Which operators carry a lower bound: two C–Cl σ bonds and two lone pairs of carbon tetrachloride with its C–Cl5 bond stretched to 2.80 Å

Carbon tetrachloride (CCl₄, SMILES ClC(Cl)(Cl)Cl, with its heavy atoms numbered from the left), with its C–Cl5 bond stretched from 1.77 to 2.80 Å. Bond lengths in Å: C–Cl3 1.77. We keep 8 electrons in 6 localized RHF/6-31G orbitals, and freeze the other 66. Filled in the mean field: 1 = σ(C–Cl3), 2 = σ(C–Cl5), 3 = px(Cl5), 4 = pz(Cl5). Empty: 5 = σ*(C–Cl5), 6 = σ*(C–Cl3).

Let a_p and b_p remove an up and a down electron from orbital p, and E_pq = a_p†a_q + b_p†b_q. Then H = Σ h_pq E_pq + ½ Σ (pq|rs) (E_pq E_rs − δ_qr E_ps) is defined by these rounded integrals, with h_pq = h_qp and (pq|rs) = (qp|rs) = (rs|pq). Any others are set to zero. That can drop small repulsion integrals, apart from their mean field, which we add to h. With that and the rounding, this H is only a model of the active space. Energies are in millihartree.
h11 = −2710, h22 = −2807, h33 = −2903, h44 = −2902, h55 = −2436, h66 = −1931, h12 = −61, h13 = −5, h15 = −58, h16 = −218, h23 = −8, h25 = 233, h26 = 51, h36 = 11, h56 = −117
(11|11) = 612, (11|22) = 270, (11|33) = 164, (11|44) = 164, (11|55) = 363, (11|66) = 533, (22|22) = 401, (22|33) = 366, (22|44) = 366, (22|55) = 363, (22|66) = 263, (33|33) = 524, (33|44) = 466, (33|55) = 277, (33|66) = 162, (44|44) = 524, (44|55) = 277, (44|66) = 161, (55|55) = 415, (55|66) = 355, (66|66) = 507
(12|12) = 13, (15|15) = 22, (16|16) = 141, (23|23) = 18, (24|24) = 18, (25|25) = 132, (26|26) = 13, (34|34) = 29, (35|35) = 10, (45|45) = 10, (56|56) = 23
(11|15) = −9, (11|16) = 42, (11|23) = 4, (11|25) = 116, (11|26) = 35, (11|36) = 4, (11|56) = −14, (22|12) = 18, (22|15) = 17, (22|16) = 56, (22|25) = −18, (22|26) = −11, (22|56) = 16, (33|12) = 6, (33|15) = 11, (33|16) = 17, (33|25) = −114, (33|26) = −23, (33|36) = −7, (33|56) = 21, (44|12) = 6, (44|15) = 11, (44|16) = 17, (44|25) = −114, (44|26) = −23, (44|36) = −6, (44|56) = 21, (55|12) = 16, (55|15) = 6, (55|16) = 94, (55|25) = 73, (55|56) = −4, (66|15) = −6, (66|16) = 38, (66|23) = 3, (66|25) = 112, (66|26) = 30, (66|36) = 4, (66|56) = −15
(12|15) = 14, (12|16) = 19, (12|25) = 10, (12|26) = 6, (12|56) = 12, (15|26) = 9, (15|56) = 19, (16|25) = 48, (16|26) = −5, (16|56) = −5, (23|35) = −13, (24|45) = −13, (25|26) = 18, (25|36) = 3, (25|56) = −13, (26|56) = 9

E₀ is the lowest energy of this finite-basis H for 8 electrons with total spin 0. ⟨H⟩ is linear in the moments γ_pq = ⟨E_pq⟩ and Γ(pq|rs) = ⟨E_pq E_rs⟩ − δ_qr γ_ps, the spin-free one- and two-electron reduced density matrices (RDMs). As H is real, we can take the state to be real, with γ_pq = γ_qp and Γ(pq|rs) = Γ(rs|pq) = Γ(qp|sr). Minimizing ⟨H⟩ over all values of the moments that meet a chosen set of necessary conditions is a semidefinite program, and gives a lower bound (the variational 2-RDM method, or bootstrap).

Our operators are the excitations E_pq, the triplet excitations M_pq = √6 b_p†a_q, the singlet pairs S_pq = b_q a_p + b_p a_q, the triplet pairs T_pq = √6 a_q a_p, the hole pairs S† and T†, and c_p = √2 a_p and c†. The square roots only clear fractions. Averaging a state over all directions of its spin leaves γ and Γ unchanged, so we always do so, for trial states too. Then γ and Γ determine the averages of our operators' products. Normal ordering gives
⟨E_pq†E_rs⟩ = δ_pr γ_qs + Γ(qp|rs)
⟨M_pq†M_rs⟩ = 3δ_pr γ_qs − Γ(qp|rs) − 2Γ(qs|rp)
⟨S_pq†S_rs⟩ = Γ(pr|qs) + Γ(ps|qr)
⟨T_pq†T_rs⟩ = Γ(pr|qs) − Γ(ps|qr)
For holes, add 2δ_pq w_rs + 2δ_rs w_pq − δ_ps w_rq − δ_rq w_ps to each Γ(pq|rs), where w = δ − γ.

The N-representability conditions that we impose are:
- Sum rules, two for the number of electrons and one for the total spin: Σ γ_pp = 8, Σ_r Γ(pq|rr) = 7γ_pq and Σ_r Γ(pr|rq) = −2γ_pq.
- Box bounds: 0 ≤ γ_pp ≤ 2, 0 ≤ Γ(pp|qq) ≤ 4, and any other γ is within ±1 and Γ within ±2.
- ⟨A†A⟩ ≥ 0 for each single operator A above.
- The square O†O has ⟨O†O⟩ ≥ 0 for every real combination O of the operators in a chosen basis, so that their moment matrix ⟨A†B⟩ is positive semidefinite. It has a block for each type of operator, and the constant 1 counts as type E. Complete blocks give the P (S, T), Q (S†, T†) and G (E, M) conditions.

This H is small enough to diagonalize, so we do that first. To make a trial state, we take the main kets of the exact lowest state, and optimize and round their amplitudes. This trial state, which we don't normalize, gives an upper bound. In its kets, pq creates the singlet pair a_p†b_q† + a_q†b_p†, and pp creates a_p†b_p†.
ψ = 100|11 22 33 44⟩ − 32|11 33 44 55⟩ − 10|22 33 44 66⟩ + 8|11 25 33 44⟩ − 5|11 33 44 56⟩ + 3|33 44 55 66⟩ + 2|12 33 44 56⟩ − 2|16 25 33 44⟩ − |11 33 44 66⟩ − |15 22 33 44⟩ + |16 33 44 55⟩ − |25 33 44 66⟩
Its energy is U ≈ −13617.077, and its correlation energy, counted from its first ket, is 62. The orbitals hold 1.98, 1.79, 2.00, 2.00, 0.20 and 0.03 electrons. By the gap we mean U minus the lower bound, and by a gain or loss a rise or fall of the lower bound. We also use E₀ to judge our progress and decide when to stop.

We start with all 157 operators in the basis. The bound is then −13619.541, and the gap is 2.464. Adding the T1 and T2 conditions as well, ⟨O†O + OO†⟩ ≥ 0 for every cubic O, would leave 0.797. The question is which of our operators the bound needs, if we let the gap grow to a limit of about 16. Choices are made before rounding, and ties or very near ties are broken arbitrarily. Gains, losses and computed bounds follow from the rounded gaps, so a very small gain or loss shows as zero. Moments, matrix entries, weights and other diagnostics are each rounded from unrounded values, so they can disagree in the last digits, or show as zero when small. Numbers are computed in floating point unless they are called proved. Proved bounds are rounded outwards, and the windows between them come from the printed numbers, as do percentages. By the minimizer we mean the optimal moments, taken near their analytic centre if they aren't unique.

Leaving aside the smallest blocks:
block | operators | gap without it | gap with no other block
E | 37 | 52.6 | 48.0
M | 36 | 4.02 | 1168
S | 21 | 3.73 | 3249
S† | 21 | 7.56 | 3083
T | 15 | 2.464 | 6436
T† | 15 | 2.564 | 6396

The dual solution is a certificate: it writes ⟨H⟩ as the bound plus nonnegative terms, such as weighted squares. A term's slack is its value in ψ, so the slacks add up to the gap and show where the bound, or ψ, falls short. In a tight certificate, an operator's square can therefore have a large weight only if the operator nearly annihilates ψ. A certificate's split into squares isn't unique, so squares that we quote in different places can come from different splits.

These are some of the certificate's main squares:
weight | operator | slack
352 | E16 + 0.3 E11 + 0.25 E66 − 0.79 + … | 0.33
222 | E66 + 0.98 E11 + 0.39 E25 − 1.94 + … | 0.25
66 | M16 + 0.59 M11 + 0.54 M66 − 0.18 M26 + … | 0.39
52 | E25 + 0.5 E12 + 0.33 E52 + 0.31 E55 + … | 0.47
25 | M25 − 0.59 M55 − 0.3 M66 − 0.27 M52 + … | 0.05
15 | S55 + 0.72 S16 + 0.71 S25 + 0.66 S66 + … | 0.14
The sum E11 + E66 counts the electrons in σ(C–Cl3) and σ*(C–Cl3) together, and that number fluctuates much less than its parts: its variance is 0.0049 in ψ, against 0.043 for E11 alone.
The sum E11 + E66 counts the electrons in σ(C–Cl3) and σ*(C–Cl3) together, and that number fluctuates much less than its parts: its variance is 0.0049 in ψ, against 0.047 for E66 alone.
Since M16 puts an electron into the nearly full σ(C–Cl3), it nearly annihilates ψ, and its square averages to only 0.061 there.

We first remove the whole of blocks T, c and c†, which leaves a gap of 2.464. We then try removing each operator in turn, and drop E13, E14, E24, E31, E32, E33, E34, E35, E41, E42, E43, E44, E45, E46, E53, E54, E64, M13, M14, M31, M33, M34, M36, M41, M43, M44, M46, M63, M64, S13, S14, S24, S26, S34, S35, S36, S45, S46, S13†, S14†, S34†, T12†, T13†, T14†, T15† and T34†, which add little. That leaves a gap of 2.541. From here we remove one operator at a time. Removing an operator is like adding an infinite ε to its diagonal entry in the moment matrix. As ε grows, the bound falls at the rate Z, the operator's diagonal entry in the certificate's Gram matrix. But Z shrinks as other operators take over, at first over the range r = −Z/(dZ/dε). So Zr is a rough guide to the loss. It is usually too low, and far too low if the others can't take over fully. One extra solve gives Z and r for every operator, from the interior-point solver's Hessian on the central path at a barrier weight of gap/200. The first time, we try every removal by solving again. After that we try the four with the least Zr, five at random, and those that lost least when last tried. We take the one that loses least, and the tables show it with a random sample of the others that we tried.

Next we remove these, with the gap after each: M24 → 2.543; M42 → 2.548; M53 → 2.551; M54 → 2.553; M45 → 2.553; M23 → 2.557; S44 → 2.565; M35 → 2.572; S33 → 2.580; S15† → 2.592; S23 → 2.601; M15 → 2.618; S46† → 2.643; T56† → 2.676.

With 70 operators left, the gap is 2.676. We try 13 removals, and show 9.
operator | Z | r | Zr | loss
E51 | 0.051 | 0.85 | 0.043 | 0.052
M51 | 0.019 | 3.1 | 0.059 | 0.074
M56 | 0.60 | 0.047 | 0.028 | 0.043
S22† | 27 | 0.013 | 0.35 | 73.2
S26† | 0.60 | 0.10 | 0.060 | 0.055
S36† | 3.1 | 0.013 | 0.040 | 4.58
S45† | 24 | 0.031 | 0.74 | 0.38
S55† | 2.7 | 0.15 | 0.41 | 41.1
T46† | 1.2 | 0.021 | 0.025 | 0.051
We remove M56, which moves an electron from σ*(C–Cl3) to σ*(C–Cl5) and flips its spin.

With 69 operators left, the gap is 2.719. We try 12 removals, and show 7.
operator | Z | r | Zr | loss
E51 | 0.055 | 0.83 | 0.046 | 0.058
E65 | 10 | 0.11 | 1.1 | 1.45
S26† | 0.64 | 0.10 | 0.064 | 0.067
S36† | 3.1 | 0.014 | 0.043 | 4.60
S56† | 0.39 | 0.48 | 0.19 | 0.048
T24† | 49 | 0.0012 | 0.059 | 0.069
T45† | 13 | 0.0034 | 0.044 | 0.074
We remove S56†, which puts a singlet pair into σ*(C–Cl5) and σ*(C–Cl3).
The new minimizer has Γ(15|26) = −0.04 (0.00 in ψ; coefficient 18 in ⟨H⟩, counting every term with this moment) and Γ(25|26) = −0.103 (−0.088 in ψ; coefficient 36 in ⟨H⟩). For A = S12†, B = S22†, C = S55† and D = S56†,
⟨A†A⟩ = 2 − γ11 − γ22 + Γ(11|22) + Γ(12|21) = 0.0129
⟨A†B⟩ = −2γ12 + 2Γ(12|22) = 0.0127, ⟨B†B⟩ = 4 − 4γ22 + 2Γ(22|22) = 0.3875
⟨A†C⟩ = 2Γ(15|25) = −0.0032, ⟨B†C⟩ = 2Γ(25|25) = −1.1343, ⟨C†C⟩ = 4 − 4γ55 + 2Γ(55|55) = 3.543
⟨A†D⟩ = Γ(15|26) + Γ(16|25) = −0.147, ⟨B†D⟩ = 2Γ(25|26) = −0.205, ⟨C†D⟩ = −2γ56 + 2Γ(55|56) = 0.003, ⟨D†D⟩ = 2 − γ55 − γ66 + Γ(55|66) + Γ(56|65) = 1.79
So O = A + 0.9B + 0.3C + 0.2D has ⟨O†O⟩ = −0.0066, against 0.0080 in ψ.

With 68 operators left, the gap is 2.767. We try 10 removals, and show 5.
operator | Z | r | Zr | loss
E51 | 0.062 | 0.75 | 0.047 | 0.056
M16 | 55 | 0.019 | 1.0 | 1.29
S26† | 0.54 | 0.10 | 0.054 | 0.063
T25† | 36 | 0.014 | 0.50 | 0.37
T45† | 11 | 0.0036 | 0.040 | 0.070
We remove E51, which moves an electron from σ(C–Cl3) to σ*(C–Cl5).
The new minimizer has Γ(15|36) = 0.06 (0.00 in ψ; coefficient 0 in ⟨H⟩) and Γ(26|63) = 0.004 (0.000 in ψ; coefficient 0 in ⟨H⟩). For A = E36, B = E26 and C = E51,
⟨A†A⟩ = γ66 + Γ(36|63) = 0.0027
⟨A†B⟩ = Γ(26|63) = 0.0040, ⟨B†B⟩ = γ66 + Γ(26|62) = 0.010
⟨A†C⟩ = Γ(15|36) = 0.061, ⟨B†C⟩ = Γ(15|26) = −0.041, ⟨C†C⟩ = γ11 + Γ(15|51) = 1.78
So O = A − 0.5B − 0.05C has ⟨O†O⟩ = −0.0025, against 0.0060 in ψ.

Next we remove these, with the gap after each: T46† → 2.883; T24† → 2.912; T45† → 2.912.

With 64 operators left, the gap is 2.912. We try 10 removals, and show 8.
operator | Z | r | Zr | loss
E16 | 323 | 0.067 | 22 | 37.3
E26 | 16 | 0.016 | 0.26 | 2.32
M26 | 3.5 | 0.012 | 0.042 | 0.075
S11 | 0.14 | 1.4 | 0.20 | 0.36
S33† | 67 | 0.015 | 1.0 | 169.9
T23† | 39 | 0.0011 | 0.043 | 0.13
T35† | 5.7 | 0.0050 | 0.029 | 0.032
T36† | 1.2 | 0.037 | 0.044 | 0.65
We remove T35†, which puts a triplet pair into px(Cl5) and σ*(C–Cl5).
The new minimizer has γ55 = 0.206 (0.202 in ψ) and Γ(23|55) = 0.012 (0.000 in ψ; coefficient 0 in ⟨H⟩). For A = T35† and B = T25†,
⟨A†A⟩ = 6 − 3γ33 − 3γ55 + Γ(33|55) − Γ(35|53) = 0
⟨A†B⟩ = −3γ23 + Γ(23|55) − Γ(25|53) = 0.027, ⟨B†B⟩ = 6 − 3γ22 − 3γ55 + Γ(22|55) − Γ(25|52) = 0.018
So O = A − 0.7B has ⟨O†O⟩ = −0.029, against 0.0078 in ψ.

Next we remove these, with the gap after each: M26 → 3.01; M32 → 3.11; M21 → 3.19.

With 60 operators left, the gap is 3.19. We try 10 removals, and show 8.
operator | Z | r | Zr | loss
E63 | 0.035 | 2.8 | 0.10 | 0.13
M22 | 4.9 | 0.060 | 0.29 | 0.61
S15 | 0.65 | 0.14 | 0.091 | 0.14
S25† | 9.3 | 0.019 | 0.18 | 105.0
S45† | 17 | 0.029 | 0.49 | 0.23
T16† | 15 | 0.0046 | 0.069 | 10.06
T23† | 40 | 0.0014 | 0.056 | 0.08
T36† | 1.5 | 0.035 | 0.053 | 10.02
We remove T23†, which puts a triplet pair into σ(C–Cl5) and px(Cl5).
The new minimizer has Γ(26|33) = 0.23 (−0.01 in ψ; coefficient −46 in ⟨H⟩) and Γ(23|36) = −0.22 (0.01 in ψ; coefficient 0 in ⟨H⟩). For A = T23† and B = T36†,
⟨A†A⟩ = 6 − 3γ22 − 3γ33 + Γ(22|33) − Γ(23|32) = 0
⟨A†B⟩ = 3γ26 + Γ(23|36) − Γ(26|33) = −0.41, ⟨B†B⟩ = 6 − 3γ33 − 3γ66 + Γ(33|66) − Γ(36|63) = 0.00
So O = A + B has ⟨O†O⟩ = −0.82, against 0 in ψ.

With 59 operators left, the gap is 3.27. We try 12 removals, and show 8.
operator | Z | r | Zr | loss
E62 | 0.43 | 1.6 | 0.69 | 1.34
E63 | 0.031 | 2.7 | 0.084 | 0.10
M12 | 1.8 | 0.092 | 0.17 | 0.45
S15 | 0.64 | 0.14 | 0.090 | 0.12
S12† | 7.6 | 0.029 | 0.22 | 0.25
S33† | 62 | 0.016 | 1.0 | 169.9
S36† | 4.5 | 0.013 | 0.059 | 10.72
T16† | 15 | 0.0048 | 0.072 | 10.01
We remove E63, which moves an electron from px(Cl5) to σ*(C–Cl3).

With 58 operators left, the gap is 3.37. We try 16 removals, and show 8.
operator | Z | r | Zr | loss
M62 | 0.061 | 3.1 | 0.19 | 0.27
S15 | 0.66 | 0.14 | 0.092 | 0.14
S55 | 16 | 0.040 | 0.64 | 1.78
S12† | 7.4 | 0.029 | 0.21 | 0.33
S35† | 17 | 0.033 | 0.56 | 0.35
S36† | 3.7 | 0.017 | 0.063 | 10.76
T16† | 16 | 0.0043 | 0.069 | 10.19
T26† | 1.2 | 0.36 | 0.43 | 0.31
We remove S15, which takes a singlet pair from σ(C–Cl3) and σ*(C–Cl5).
The new minimizer has Γ(56|65) = −0.002 (0.005 in ψ; coefficient 23 in ⟨H⟩) and Γ(15|26) = −0.04 (0.00 in ψ; coefficient 18 in ⟨H⟩). For A = S56, B = S55, C = S15 and D = S12,
⟨A†A⟩ = Γ(55|66) + Γ(56|65) = 0.0256
⟨A†B⟩ = 2Γ(55|56) = 0.0692, ⟨B†B⟩ = 2Γ(55|55) = 0.369
⟨A†C⟩ = Γ(15|56) + Γ(16|55) = −0.0222, ⟨B†C⟩ = 2Γ(15|55) = 0.036, ⟨C†C⟩ = Γ(11|55) + Γ(15|51) = 0.20
⟨A†D⟩ = Γ(15|26) + Γ(16|25) = −0.1488, ⟨B†D⟩ = 2Γ(15|25) = −0.010, ⟨C†D⟩ = Γ(11|25) + Γ(12|51) = 0.091, ⟨D†D⟩ = Γ(11|22) + Γ(12|21) = 1.78
So O = A − 0.2B + 0.1C + 0.08D has ⟨O†O⟩ = −0.0018, against 0.0040 in ψ.

Next we remove these, with the gap after each: S26† → 3.73; M62 → 3.99.

With 55 operators left, the gap is 3.99. We try 11 removals, and show 9.
operator | Z | r | Zr | loss
E22 | 26 | 0.037 | 1.0 | 121.5
M51 | 0.022 | 7.0 | 0.15 | 0.35
S12 | 0.21 | 0.87 | 0.18 | 0.31
S16 | 3.7 | 0.024 | 0.089 | 0.20
S23† | 40 | 0.032 | 1.3 | 0.42
S36† | 2.8 | 0.023 | 0.064 | 10.74
T16† | 15 | 0.0058 | 0.087 | 10.18
T26† | 1.4 | 0.32 | 0.45 | 0.31
T36† | 1.4 | 0.035 | 0.049 | 10.09
We remove S16, which takes a singlet pair from σ(C–Cl3) and σ*(C–Cl3).
The new minimizer has Γ(15|65) = −0.005 (0.000 in ψ; coefficient 38 in ⟨H⟩) and Γ(26|26) = −0.006 (−0.018 in ψ; coefficient 13 in ⟨H⟩). For A = S55, B = S16, C = S66 and D = S22,
⟨A†A⟩ = 2Γ(55|55) = 0.3672
⟨A†B⟩ = 2Γ(15|65) = −0.0105, ⟨B†B⟩ = Γ(11|66) + Γ(16|61) = 0.014
⟨A†C⟩ = 2Γ(56|56) = 0.018, ⟨B†C⟩ = 2Γ(16|66) = 0.008, ⟨C†C⟩ = 2Γ(66|66) = 0.047
⟨A†D⟩ = 2Γ(25|25) = −1.132, ⟨B†D⟩ = 2Γ(12|62) = −0.007, ⟨C†D⟩ = 2Γ(26|26) = −0.011, ⟨D†D⟩ = 2Γ(22|22) = 3.54
So O = A + 0.7B − 0.4C + 0.3D has ⟨O†O⟩ = −0.013, against 0.011 in ψ.

Next we remove these, with the gap after each: S12 → 4.46; T26† → 4.75; T25† → 4.84.

With 51 operators left, the gap is 4.84. We try 16 removals, and show 6.
operator | Z | r | Zr | loss
M22 | 1.4 | 0.064 | 0.090 | 0.21
M51 | 0.026 | 6.7 | 0.17 | 0.36
M52 | 0.87 | 0.35 | 0.30 | 2.27
S11 | 0.22 | 1.2 | 0.26 | 0.70
T16† | 10 | 0.0086 | 0.086 | 9.99
T36† | 1.2 | 0.064 | 0.077 | 9.99
We remove M22, which flips the spin in σ(C–Cl5).
The new minimizer has Γ(12|22) = −0.027 (0.001 in ψ; coefficient 36 in ⟨H⟩). For A = M22, B = M12 and C = M25,
⟨A†A⟩ = 3γ22 − 3Γ(22|22) = 0.08
⟨A†B⟩ = −3Γ(12|22) = 0.082, ⟨B†B⟩ = 3γ22 − 2Γ(11|22) − Γ(12|21) = 0.06
⟨A†C⟩ = 3γ25 − 3Γ(22|25) = −0.16, ⟨B†C⟩ = −3Γ(12|52) = 0.03, ⟨C†C⟩ = 3γ55 − 2Γ(22|55) − Γ(25|52) = 0.56
So O = A − 0.9B + 0.3C has ⟨O†O⟩ = −0.081, against 0.057 in ψ.

With 50 operators left, the gap is 5.05. We try 11 removals, and show 7.
operator | Z | r | Zr | loss
E11 | 285 | 0.088 | 25 | 692
M12 | 1.3 | 0.056 | 0.073 | 0.12
M51 | 0.017 | 7.3 | 0.12 | 0.21
S56 | 9.3 | 0.022 | 0.20 | 0.59
S11† | 50 | 0.020 | 1.0 | 1.29
T16† | 9.0 | 0.011 | 0.10 | 9.99
T36† | 1.4 | 0.063 | 0.088 | 9.99
We remove M12, which moves an electron from σ(C–Cl5) to σ(C–Cl3) and flips its spin.
The new minimizer has Γ(11|26) = 0.06 (−0.01 in ψ; coefficient 70 in ⟨H⟩). For A = M16, B = M12, C = M61 and D = M52,
⟨A†A⟩ = 3γ66 − 2Γ(11|66) − Γ(16|61) = 0.0736
⟨A†B⟩ = 3γ26 − 2Γ(11|26) − Γ(12|61) = −0.0115, ⟨B†B⟩ = 3γ22 − 2Γ(11|22) − Γ(12|21) = 0.065
⟨A†C⟩ = −3Γ(16|16) = 0.620, ⟨B†C⟩ = −3Γ(12|16) = 0.019, ⟨C†C⟩ = 3γ11 − 2Γ(11|66) − Γ(16|61) = 5.88
⟨A†D⟩ = −2Γ(15|26) − Γ(16|25) = 0.194, ⟨B†D⟩ = −Γ(12|25) − 2Γ(15|22) = 0.105, ⟨C†D⟩ = −2Γ(12|56) − Γ(16|52) = 0.08, ⟨D†D⟩ = 3γ22 − 2Γ(22|55) − Γ(25|52) = 5.29
So O = A + 0.3B − 0.1C − 0.04D has ⟨O†O⟩ = −0.0027, against 0.0068 in ψ.

Next we remove these, with the gap after each: M51 → 5.41; S56 → 5.90; S24† → 6.36; S35† → 6.36; S45† → 6.36; S23† → 6.36; S11 → 6.83.

With 42 operators left, the gap is 6.83. We try 11 removals, and show 8.
operator | Z | r | Zr | loss
M25 | 17 | 0.17 | 2.9 | 2.16
M55 | 7.6 | 0.25 | 1.9 | 1.99
M66 | 9.0 | 0.072 | 0.65 | 0.61
S22 | 1.1 | 0.89 | 1.0 | 0.98
S12† | 7.7 | 0.039 | 0.30 | 0.65
S22† | 3.2 | 0.054 | 0.17 | 73.5
S36† | 1.6 | 0.068 | 0.11 | 10.65
T36† | 1.1 | 0.13 | 0.14 | 10.00
We remove M66, which flips the spin in σ*(C–Cl3).
The new minimizer has Γ(66|66) = 0.035 (0.020 in ψ), γ56 = 0.057 (0.029 in ψ; coefficient −234 in ⟨H⟩), γ55 = 0.22, γ66 = 0.038, Γ(55|66) = 0.02, Γ(56|65) = −0.02 and Γ(56|66) = 0.004. For O = M66 − 0.2 M65,
⟨O†O⟩ = [3γ66 − 3Γ(66|66)] + 0.04[3γ55 − 2Γ(55|66) − Γ(56|65)] − 0.4[3γ56 − 3Γ(56|66)] = 0.009 + 0.026 − 0.064 = −0.029, against 0.016 in ψ.

Next we remove these, with the gap after each: S12† → 8.16; M65 → 8.58; M11 → 8.66; S25 → 9.34.

With 37 operators left, the gap is 9.34. We try 10 removals, and show 5.
operator | Z | r | Zr | loss
E66 | 329 | 0.50 | 165 | 1476
S22 | 0.18 | 1.2 | 0.22 | 0.38
S55 | 1.6 | 0.15 | 0.24 | 0.38
S36† | 1.5 | 0.085 | 0.13 | 10.64
T36† | 0.56 | 0.28 | 0.16 | 9.99
We remove S22, which takes a singlet pair from σ(C–Cl5).
The new minimizer has Γ(56|56) = −0.037 (0.01 in ψ; coefficient 23 in ⟨H⟩), Γ(26|26) = −0.11 (−0.02 in ψ; coefficient 13 in ⟨H⟩), Γ(22|22) = 1.73, Γ(25|25) = −0.56, Γ(55|55) = 0.19 and Γ(66|66) = 0.03. For O = S55 + S66 + 0.4 S22,
⟨O†O⟩ = 2Γ(55|55) + 2Γ(66|66) + 0.32Γ(22|22) + 4Γ(56|56) + 1.6Γ(25|25) + 1.6Γ(26|26) = 0.38 + 0.06 + 0.55 − 0.15 − 0.90 − 0.18 = −0.24, against 0.057 in ψ.

Next we remove these, with the gap after each: S55 → 9.72; S66 → 9.72.

With 34 operators left, the gap is 9.72. We try 12 removals, and show 8.
operator | Z | r | Zr | loss
1 | 2430 | 0.045 | 109 | 1196
M25 | 20 | 0.92 | 18 | 4.36
M55 | 8.3 | 0.45 | 3.7 | 3.61
M61 | 0.71 | 2.5 | 1.8 | 2.09
S16† | 10 | 0.012 | 0.12 | 6.65
S36† | 1.6 | 0.084 | 0.13 | 10.64
S66† | 1.1 | 1.3 | 1.4 | 2.54
T36† | 0.60 | 0.27 | 0.16 | 9.99
We remove M61, which moves an electron from σ(C–Cl3) to σ*(C–Cl3) and flips its spin. That makes S66† matter more: its loss rises from 2.54 to 9.83.
The new minimizer has Γ(11|66) = 0.039 (0.014 in ψ), Γ(16|16) = −0.239 (−0.20 in ψ; coefficient 141 in ⟨H⟩), γ11 = 1.97, γ66 = 0.042 and Γ(16|61) = 0.000. For O = M16 − 0.1 M61,
⟨O†O⟩ = [3γ66 − 2Γ(11|66) − Γ(16|61)] + 0.01[3γ11 − 2Γ(11|66) − Γ(16|61)] + 0.6Γ(16|16) = 0.048 + 0.058 − 0.143 = −0.037, against 0.0023 in ψ.

With 33 operators left, the gap is 11.81. We try 14 removals, and show 7.
operator | Z | r | Zr | loss
E25 | 125 | 2.8 | 350 | 273.7
E55 | 138 | 0.77 | 106 | 629
E56 | 69 | 0.25 | 17 | 80.0
M16 | 4.0 | 0.10 | 0.40 | 2.48
M25 | 20 | 1.0 | 20 | 5.60
T16† | 14 | 0.022 | 0.31 | 9.87
T36† | 0.77 | 0.35 | 0.27 | 9.87
We remove M16, which moves an electron from σ*(C–Cl3) to σ(C–Cl3) and flips its spin.
The new minimizer has Γ(15|26) = −0.17 (0.00 in ψ; coefficient 18 in ⟨H⟩) and Γ(12|56) = 0.00 (−0.04 in ψ; coefficient 24 in ⟨H⟩). For A = M16, B = M25 and C = M52,
⟨A†A⟩ = 3γ66 − 2Γ(11|66) − Γ(16|61) = 0.05
⟨A†B⟩ = −2Γ(12|56) − Γ(16|52) = −0.06, ⟨B†B⟩ = 3γ55 − 2Γ(22|55) − Γ(25|52) = 0.59
⟨A†C⟩ = −2Γ(15|26) − Γ(16|25) = 0.50, ⟨B†C⟩ = −3Γ(25|25) = 1.66, ⟨C†C⟩ = 3γ22 − 2Γ(22|55) − Γ(25|52) = 5.17
So O = A + 0.9B − 0.4C has ⟨O†O⟩ = −0.35, against 0.13 in ψ.

Every removal that we try now would take the gap past our limit, so we stop. A check of all the removals shows that the cheapest, of M52, would raise it to 16.93. We end with these 32 operators, for which the bound is −13631.37 and the gap is 14.29:
Block E: 1, E11, E12, E15, E16, E21, E22, E23, E25, E26, E36, E52, E55, E56, E61, E62, E65, E66
Block M: M25, M52, M55
Block S†: S11†, S16†, S22†, S25†, S33†, S36†, S44†, S55†, S66†
Block T†: T16†, T36†

Losses don't add. Two operators that can stand in for each other lose more together than the sum, and two that need each other lose less. We try a random 40 of the 323 pairs that share an orbital or a block. These are the three that lose most relative to the sum, the two that lose least, and two more at random:
A | B | without A | without B | without both
E16 | E52 | 180.8 | 124.8 | 435
E21 | E65 | 7.90 | 123.1 | 178.9
E21 | S25† | 7.90 | 104.3 | 167.9
E61 | S16† | 15.9 | 6.76 | 24.2
M25 | M52 | 3.20 | 2.64 | 3.20
M52 | S25† | 2.64 | 104.3 | 108.5
T16† | T36† | 9.92 | 9.92 | 9.92

The sum-of-squares certificate for the conditions that we chose, rounded to rational numbers and verified in exact arithmetic, proves E₀ ≥ −13631.37. These are some of its main squares:
weight | operator | slack
321 | E66 + 0.9 E11 + 0.52 E25 − 2.4 + … | 0.9
282 | E16 + 0.2 E55 + 0.13 E61 − 0.35 + … | 1.9
123 | S11† + 0.13 S66† − 0.1 S16† + 0.06 S25† + … | 0.9
75 | E55 + 0.77 E22 + 0.64 E25 − 2.42 + … | 1.3
65 | E56 + 0.28 E26 + 0.2 E65 − 0.34 + … | 1.8
24 | M25 − 0.69 M55 − 0.26 M52 | 0.6
To see why E16 and E61 go together, note that E16|22 33 44 66⟩ = E61|11 22 33 44⟩. These kets have amplitudes −10 and 100 in ψ, so they cancel in E16 + 0.1 E61. Its square averages to 0.0068 in ψ, against 0.026 for E16 alone.

With the trial state, we have proved −13631.37 ≤ E₀ ≤ −13617.07, a window of 14.30, or 23% of ψ's correlation energy. Our earlier diagonalization gave E₀ ≈ −13617.87, so the lower bound is off by 13.50 and the upper by 0.80.